An angle-dependent inverse-square term in three dimensions

(a) In polar coordinates in three dimensions, let K = −∇² + r² + V(θ)/r² with V = 2 + 2 cos θ (ħ²/2m = 1). Decide whether K is bounded below, and if so enclose its lowest energy E₀.
(b) As in (a), with V = 2 + 4 cos θ.
(c) As in (a), with V = 2 + 9 cos θ.

Bounds are rounded outwards (lower ones down, upper ones up). Gaps and percentages come from the rounded numbers as printed.

(a) Let Λ be the lowest level of the angular operator H = L² + V. The radial problem has Λ/r², so by Hardy's inequality K is bounded below if Λ > −1/4, and not if Λ < −1/4. The ground state of H has no node, so work among functions of θ alone. The angular Laplacian is Δψ = ψ″ + ψ′ cot θ, with weight sin θ. With c = cos θ ∈ [−1, 1], V = 2c + 2.

For real W(θ), integrating ‖ψ′ + Wψ‖² by parts gives H = A†A + U, with A = d/dθ + W and U = V + div W − W², where div W = W′ + W cot θ. As A†A ≥ 0, Λ ≥ inf U, and a number lies under U if the difference can be written with no negative term. With W = (bc + a) sin θ, U = b²c⁴ + 2abc³ + (a² − b² + 3b)c² + (−2ab + 2a + 2)c − a² − b + 2, and inf U is largest near a = −0.843 and b = −0.135. For W = (−23c/160 − 17/20) sin θ,
  div W = −69c²/160 − 17c/10 + 23/160 and W² = −529c⁴/25600 − 391c³/1600 − 17967c²/25600 + 391c/1600 + 289/400
  U = 529c⁴/25600 + 391c³/1600 + 6927c²/25600 + 89c/1600 + 1137/800
  U − 113/80 = (c + 1)[(225/3584)(c + 28/75)² + c²(529c/25600 + 28839/179200)] ≥ 0
so Λ ≥ 113/80 = 1.4125.

Take ψ = 1 − 7c/8 + c²/4, so that ψ′ = (7/8 − c/2) sin θ. Averaging over the normalized measure, ⟨cⁿ⁺²⟩/⟨cⁿ⟩ = (n + 1)/(n + 3) and odd moments vanish, so ⟨c²⟩ = 1/3 and ⟨c⁴⟩ = 1/5. Then
  norm = ⟨c⁴/16 − 7c³/16 + 81c²/64 − 7c/4 + 1⟩ = 1/80 + 27/64 + 1 = 459/320
  kinetic = ⟨−c⁴/4 + 7c³/8 − 33c²/64 − 7c/8 + 49/64⟩ = −1/20 − 11/64 + 49/64 = 87/160
  potential = ⟨c⁵/8 − 3c⁴/4 + 53c³/32 − 31c²/32 − 3c/2 + 2⟩ = −3/20 − 31/96 + 2 = 733/480
and Λ ≤ (87/160 + 733/480)/(459/320) = 1988/1377 < 1.4438.

So K is bounded below. Its Friedrichs extension has E₀ = 2(1 + √(Λ + 1/4)), which increases with Λ: E₀ ≥ 2(1 + √(133/80)) = 2 + √665/10 > 4.5787 and E₀ ≤ 2(1 + √(9329/5508)) = 2 + √158593/153 < 4.6029.

So 4.5787 ≤ E₀ ≤ 4.6029, a gap of 0.53% of E₀ itself. Numerically (uncertified) E₀ ≈ 4.60209. On the same scale the lower bound misses it by 0.51%, and the upper by 0.018%.

(b) With c = cos θ ∈ [−1, 1], V = 4c + 2.

With W = (bc + a) sin θ, U = b²c⁴ + 2abc³ + (a² − b² + 3b)c² + (−2ab + 2a + 4)c − a² − b + 2, and inf U is largest near a = −1.38 and b = −0.250. For W = (−7c/30 − 41/30) sin θ,
  div W = −7c²/10 − 41c/15 + 7/30 and W² = −49c⁴/900 − 287c³/450 − 136c²/75 + 287c/450 + 1681/900
  U = 49c⁴/900 + 287c³/450 + 167c²/150 + 283c/450 + 329/900
  U − 239/960 = (c + 5/12)²[(c + 1)(49c/900 + 581/1080) + 1771/43200] + (1/32)(c + 7/10)² + (533/691200 − 17c/97200) ≥ 0
so Λ ≥ 239/960 > 0.248.

Take ψ = 1 − 7c/4 + c², so that ψ′ = (7/4 − 2c) sin θ. Averaging over the normalized measure, ⟨cⁿ⁺²⟩/⟨cⁿ⟩ = (n + 1)/(n + 3) and odd moments vanish, so ⟨c²⟩ = 1/3 and ⟨c⁴⟩ = 1/5. Then
  norm = ⟨c⁴ − 7c³/2 + 81c²/16 − 7c/2 + 1⟩ = 1/5 + 27/16 + 1 = 231/80
  kinetic = ⟨−4c⁴ + 7c³ + 15c²/16 − 7c + 49/16⟩ = −4/5 + 5/16 + 49/16 = 103/40
  potential = ⟨4c⁵ − 12c⁴ + 53c³/4 − 31c²/8 − 3c + 2⟩ = −12/5 − 31/24 + 2 = −203/120
and Λ ≤ (103/40 − 203/120)/(231/80) = 212/693 < 0.306.

So K is bounded below. Its Friedrichs extension has E₀ = 2(1 + √(Λ + 1/4)), which increases with Λ: E₀ ≥ 2(1 + √(479/960)) = 2 + √7185/60 > 3.412 and E₀ ≤ 2(1 + √(1541/2772)) = 2 + √118657/231 < 3.492.

So 3.412 ≤ E₀ ≤ 3.492, a gap of 2.3% of E₀ itself. Numerically (uncertified) E₀ ≈ 3.4767. On the same scale the lower bound misses it by 1.9%, and the upper by 0.44%.

(c) With c = cos θ ∈ [−1, 1], V = 9c + 2.

With W = a sin θ, U = a²c² + (2a + 9)c + 2 − a², and inf U is largest near a = −1.86. For W = −(9/5) sin θ,
  div W = −18c/5 and W² = 81/25 − 81c²/25
  U = 81c²/25 + 27c/5 − 31/25
  U + 7/2 = 81c²/25 + 27c/5 + 113/50 = (81/25)(c + 5/6)² + 1/100 ≥ 0
so Λ ≥ −7/2 = −3.5.

Take ψ = 1 − 3c + 2c², so that ψ′ = (3 − 4c) sin θ. Averaging over the normalized measure, ⟨cⁿ⁺²⟩/⟨cⁿ⟩ = (n + 1)/(n + 3) and odd moments vanish, so ⟨c²⟩ = 1/3 and ⟨c⁴⟩ = 1/5. Then
  norm = ⟨4c⁴ − 12c³ + 13c² − 6c + 1⟩ = 4/5 + 13/3 + 1 = 92/15
  kinetic = ⟨−16c⁴ + 24c³ + 7c² − 24c + 9⟩ = −16/5 + 7/3 + 9 = 122/15
  potential = ⟨36c⁵ − 100c⁴ + 93c³ − 28c² − 3c + 2⟩ = −20 − 28/3 + 2 = −82/3
and Λ ≤ (122/15 − 82/3)/(92/15) = −72/23 < −3.13.

So −3.50 ≤ Λ ≤ −3.13, a gap of 12% of Λ's distance from the Hardy limit (3.03). Numerically (uncertified) Λ ≈ −3.276. On the same scale the lower bound misses it by 7.4%, and the upper by 4.8%. As Λ < −1/4, K is unbounded below: shrinking a state sends its energy to −∞.